Tl⁺ with a weaker or stronger exclusion principle

The thallium ion Tl⁺ has 80 electrons and a fixed nucleus, with H = Σᵢ(−½∇ᵢ² − 81/rᵢ) + W (continuum, nonrelativistic, atomic units), where W sums 1/rᵢⱼ over 3160 pairs. Suppose that the electrons were fermions with g spin states: g = 2 is the real case, and g = 80 has the same lowest energy as bosons. Bound the lowest energy E(g) for g = 1, 2, 3, 6, 8 and 80.

Bounds on energies and on their ratios are rounded outwards (lower ones down, upper ones up). Gaps and percentages come from the printed numbers.

Without W, shell n holds gn² particles at −3280.5/n²:

g | shell populations | Σ 1/(2n²) | E(g) ≥
1 | 1, 4, 9, 16, 25, 25 | 205/72 | −18681
2 | 2, 8, 18, 32, 20 | 22/5 | −28869
3 | 3, 12, 27, 38 | 91/16 | −37316
6 | 6, 24, 50 | 79/9 | −57591
8 | 8, 32, 40 | 92/9 | −67068
80 | 80 | 40 | −262440

Smearing the 80 electrons to Gaussians of width s lowers their repulsion, and their difference from a screening charge (charges q shaped like exp(−r²/a²)) has a positive Coulomb energy. Dropping that square gives Onsager's inequality W ≥ Σᵢu(rᵢ) − D, with u(r) = maxₛ[Σq erf(r/√(a² + s²))/r − 1/(√(2π)s)] and D = ΣΣqq′/√(π(a² + a′²)). That leaves independent electrons, whose lowest levels we add up. This holds for every g, with g(2l + 1) places in each level of −½∇² − 81/r + u.

For g = 1, (q, a) = (4, 0.043), (15.4, 0.16), (33.5, 0.49), (25.8, 1.5) gives D ≤ 4679.62 and, per electron, the lower bounds 1s −3007.06, 2s −584.73, 2p³ −576.26, 3s −176.11, 3p³ −171.10, 3d⁵ −161.26, 4s −58.32, 4p³ −55.48, 4d⁵ −49.93, 4f⁷ −41.88, 5s −18.46, 5p³ −16.96, 5d⁵ −14.06, 5f⁷ −9.96, 6s −5.28, 5g⁹ −4.93, 6p³ −4.59, 6d⁵ −3.30, 6f⁷ −1.64, 7s −1.35, 7p³ −1.11, 7d⁵ −0.73, so E(1) ≥ −7892.94 − 4679.62 ≥ −12573. Hartree–Fock for 1s 2s 2p³ 3s 3p³ 3d⁵ 4s 4p³ 4d⁵ 4f⁷ 5s 5p³ 5d⁵ 5f⁷ 5g⁹ 6s 6p³ 6d⁵ 6f⁷ 7s 7p³ 7d⁵ gives E(1) ≤ −12412.

For g = 2, (q, a) = (3.9, 0.027), (15.6, 0.1), (35.2, 0.32), (24.3, 0.95) gives D ≤ 7504.69 (the unrounded sum of self-energies near 225, 971, 1545, 248 and cross terms near 663, 482, 113, 1848, 448, 963) and, per electron, the lower bounds 1s² −2857.15, 2s² −484.58, 2p⁶ −468.04, 3s² −116.82, 3p⁶ −108.60, 3d¹⁰ −92.85, 4s² −26.55, 4p⁶ −22.88, 4d¹⁰ −16.01, 4f¹⁴ −6.69, 5s² −4.88, 5p⁶ −3.63, 5d¹⁰ −1.57, 6s² −1.00, so E(2) ≥ −11798.82 − 7504.69 ≥ −19304. Hartree–Fock for [Xe] 4f¹⁴ 5d¹⁰ 6s² gives E(2) ≤ −18961.

For g = 3, (q, a) = (2.8, 0.017), (10.8, 0.059), (28.9, 0.17), (34.9, 0.6) gives D ≤ 9504.03 and, per electron, the lower bounds 1s³ −2742.31, 2s³ −420.01, 2p⁹ −396.74, 3s³ −87.66, 3p⁹ −77.58, 3d¹⁵ −58.49, 4s³ −17.10, 4p⁹ −13.43, 4d¹⁵ −7.00, 5s³ −2.99, 5p⁸ −2.20, so E(3) ≥ −15199.91 − 9504.03 ≥ −24704. Hartree–Fock for 1s³ 2s³ 2p⁹ 3s³ 3p⁹ 3d¹⁵ 4s³ 4p⁹ 4d¹⁵ 5s³ 5p⁸ gives E(3) ≤ −24207.

For g = 6, (q, a) = (4.5, 0.014), (20, 0.057), (35, 0.2), (19.5, 0.45) gives D ≤ 15325.99 and, per electron, the lower bounds 1s⁶ −2482.42, 2s⁶ −291.14, 2p¹⁸ −253.37, 3s⁶ −32.41, 3p¹⁸ −21.12, 3d²⁶ −2.69, so E(6) ≥ −21846.58 − 15325.99 ≥ −37173. Hartree–Fock for 1s⁶ 2s⁶ 2p¹⁸ 3s⁶ 3p¹⁸ 3d²⁰ 4s⁶ gives E(6) ≤ −36270.

For g = 8, (q, a) = (6.2, 0.014), (27.6, 0.061), (32.8, 0.23), (12.6, 0.66) gives D ≤ 17806.04 and, per electron, the lower bounds 1s⁸ −2350.59, 2s⁸ −245.66, 2p²⁴ −200.43, 3s⁸ −27.92, 3p²⁴ −16.94, 4s⁸ −2.64, so E(8) ≥ −26231.36 − 17806.04 ≥ −44038. Hartree–Fock for 1s⁸ 2s⁸ 2p²⁴ 3s⁸ 3p²⁴ 4s⁸ gives E(8) ≤ −42912.

For g = 80, (q, a) = (4.1, 0.0065), (22.7, 0.014), (37.3, 0.026), (15.9, 0.052) gives D ≤ 105076.81 (the unrounded sum of self-energies near 1032, 14684, 21348, 1940 and cross terms near 6804, 6439, 1404, 32354, 7563, 11511) and, per electron, the lower bounds 1s⁸⁰ −403.42, so E(80) ≥ −32273.60 − 105076.81 ≥ −137351. Hartree–Fock for 1s⁸⁰ gives E(80) ≤ −130634. By hand, 80 copies of exp(−ζr) with ζ = 81 − 5 × 79/16 = 56.3125 give −80ζ²/2 ≤ −126843.

Each gap, split by evaluating the steps in the determinant, against its exchange and self-interaction energy X (uncertified):

g | gap | gap/upper bound's size | smearing loss | dropped square | the rest | X | gap/X
1 | 161 | 1.3% | 59 | 101 | 1 | 278 | 0.58
2 | 343 | 1.8% | 148 | 192 | 3 | 352 | 0.97
3 | 497 | 2.1% | 219 | 275 | 3 | 399 | 1.2
6 | 903 | 2.5% | 393 | 503 | 7 | 506 | 1.8
8 | 1126 | 2.6% | 488 | 628 | 10 | 555 | 2.0
80 | 6717 | 5.1% | 2545 | 4115 | 57 | 1301 | 5.2

Thomas–Fermi theory would make E proportional to g^(2/3), which ratios of the bounds can test.

g | (g/2)^(2/3) | E(g)/E(2), certified | that scaling is
1 | 0.630 | 0.642 to 0.664 | too small
3 | 1.310 | 1.253 to 1.303 | too large
6 | 2.080 | 1.878 to 1.961 | too large
8 | 2.520 | 2.222 to 2.323 | too large
80 | 11.696 | 6.767 to 7.244 | too large

So the exclusion principle costs Tl⁺ between 111330 and 118390 hartree.